A polyomino of 13 squares in the magnetic field B = 1.5

· · · ■ ·
· · ■ ■ ■
■ ■ ■ ■ ■
■ ■ ■ ■ ·

These unit squares have the origin at the picture's lower left corner. Bound the lowest eigenvalue λ₁ of the continuum (−i∇ − A)², with curl A = B and hard walls.

Bounds, including that on |A|, are rounded outwards (lower ones down, upper ones up). Percentages come from the printed bounds.

The flux is 1.5×13/2π = 3.10 quanta. Take A = B(0.1x − 0.6y + 0.8, 0.4x − 0.1y − 1).

hull corner | A/B | squared
(0, 2) | (−0.4, −1.2) | 1.6
(0, 0) | (0.8, −1) | 1.64
(4, 0) | (1.2, 0.6) | 1.8
(5, 1) | (0.7, 0.9) | 1.3
(5, 3) | (−0.5, 0.7) | 0.74
(4, 4) | (−1.2, 0.2) | 1.48
(3, 4) | (−1.3, −0.2) | 1.73

So |A| ≤ 1.35B, and by the triangle inequality no √λₙ moves faster than 1.35 per unit of B. If the bound so carried for level n exceeds Ritz value n − 1, Lehmann–Goerisch restores tight lower bounds below n. Each step thus spends at least one level. At B = 0, where Lehmann–Goerisch starts the chain from Liu's bound on a higher level, 2.1680 ≤ λ₁ ≤ 2.1683. Each row carries one bound to the next field, checks it against the Ritz value below it, and encloses λ₁ there.

at the old B | new B | carried bound | Ritz | λ₁
λ₂₁ ≥ 26.69 | 0.1 | (√26.69 − 0.135)² ≥ 25.31 | λ₂₀ ≤ 25.12 | 2.169 to 2.170
λ₂₀ ≥ 24.95 | 0.13 | (√24.95 − 0.0405)² ≥ 24.54 | λ₁₉ ≤ 24.28 | 2.170 to 2.171
λ₁₈ ≥ 23.84 | 0.23 | (√23.84 − 0.135)² ≥ 22.53 | λ₁₇ ≤ 22.34 | 2.175 to 2.176
λ₁₇ ≥ 22.18 | 0.36 | (√22.18 − 0.1755)² ≥ 20.55 | λ₁₆ ≤ 20.47 | 2.186 to 2.188
λ₁₆ ≥ 20.34 | 0.4 | (√20.34 − 0.054)² ≥ 19.85 | λ₁₅ ≤ 19.72 | 2.191 to 2.192
λ₁₅ ≥ 19.64 | 0.45 | (√19.64 − 0.0675)² ≥ 19.04 | λ₁₄ ≤ 18.87 | 2.197 to 2.198
λ₁₄ ≥ 18.76 | 0.53 | (√18.76 − 0.108)² ≥ 17.83 | λ₁₃ ≤ 17.77 | 2.208 to 2.209
λ₁₃ ≥ 17.62 | 0.66 | (√17.62 − 0.1755)² ≥ 16.17 | λ₁₂ ≤ 16.04 | 2.231 to 2.232
λ₁₂ ≥ 15.97 | 0.79 | (√15.97 − 0.1755)² ≥ 14.59 | λ₁₁ ≤ 14.49 | 2.258 to 2.259
λ₁₁ ≥ 14.38 | 0.81 | (√14.38 − 0.027)² ≥ 14.17 | λ₁₀ ≤ 14.03 | 2.262 to 2.264
λ₁₀ ≥ 13.97 | 0.91 | (√13.97 − 0.135)² ≥ 12.97 | λ₉ ≤ 12.87 | 2.287 to 2.288
λ₉ ≥ 12.83 | 1.01 | (√12.83 − 0.135)² ≥ 11.88 | λ₈ ≤ 11.74 | 2.314 to 2.316
λ₈ ≥ 11.70 | 1.12 | (√11.70 − 0.1485)² ≥ 10.70 | λ₇ ≤ 10.62 | 2.348 to 2.349
λ₇ ≥ 10.54 | 1.21 | (√10.54 − 0.1215)² ≥ 9.765 | λ₆ ≤ 9.659 | 2.377 to 2.379
λ₆ ≥ 9.573 | 1.43 | (√9.573 − 0.297)² ≥ 7.823 | λ₅ ≤ 7.750 | 2.459 to 2.460
λ₅ ≥ 7.691 | 1.5 | (√7.691 − 0.0945)² ≥ 7.175 | λ₄ ≤ 6.925 | 2.48771 to 2.48808

After 16 steps with 1766 quintic functions (6.9 s), 2.48771 ≤ λ₁ ≤ 2.48808, a width of 0.12% of the magnetic shift, which is about 2.48808 − 2.1680 = 0.32008. Also 3.636 ≤ λ₂ ≤ 3.638 and 4.972 ≤ λ₃ ≤ 4.974. The Landau bound λ₁ ≥ B reaches 60% of λ₁, and the diamagnetic bound, which is the field-free 2.1680, reaches 87%. Uncertified, the field-free state has the position covariance C ≈ [0.534, 0.183; 0.183, 0.326], so its shift B² det C/tr C ≈ 0.368 in the best linear gauge is 1.15 times the true one.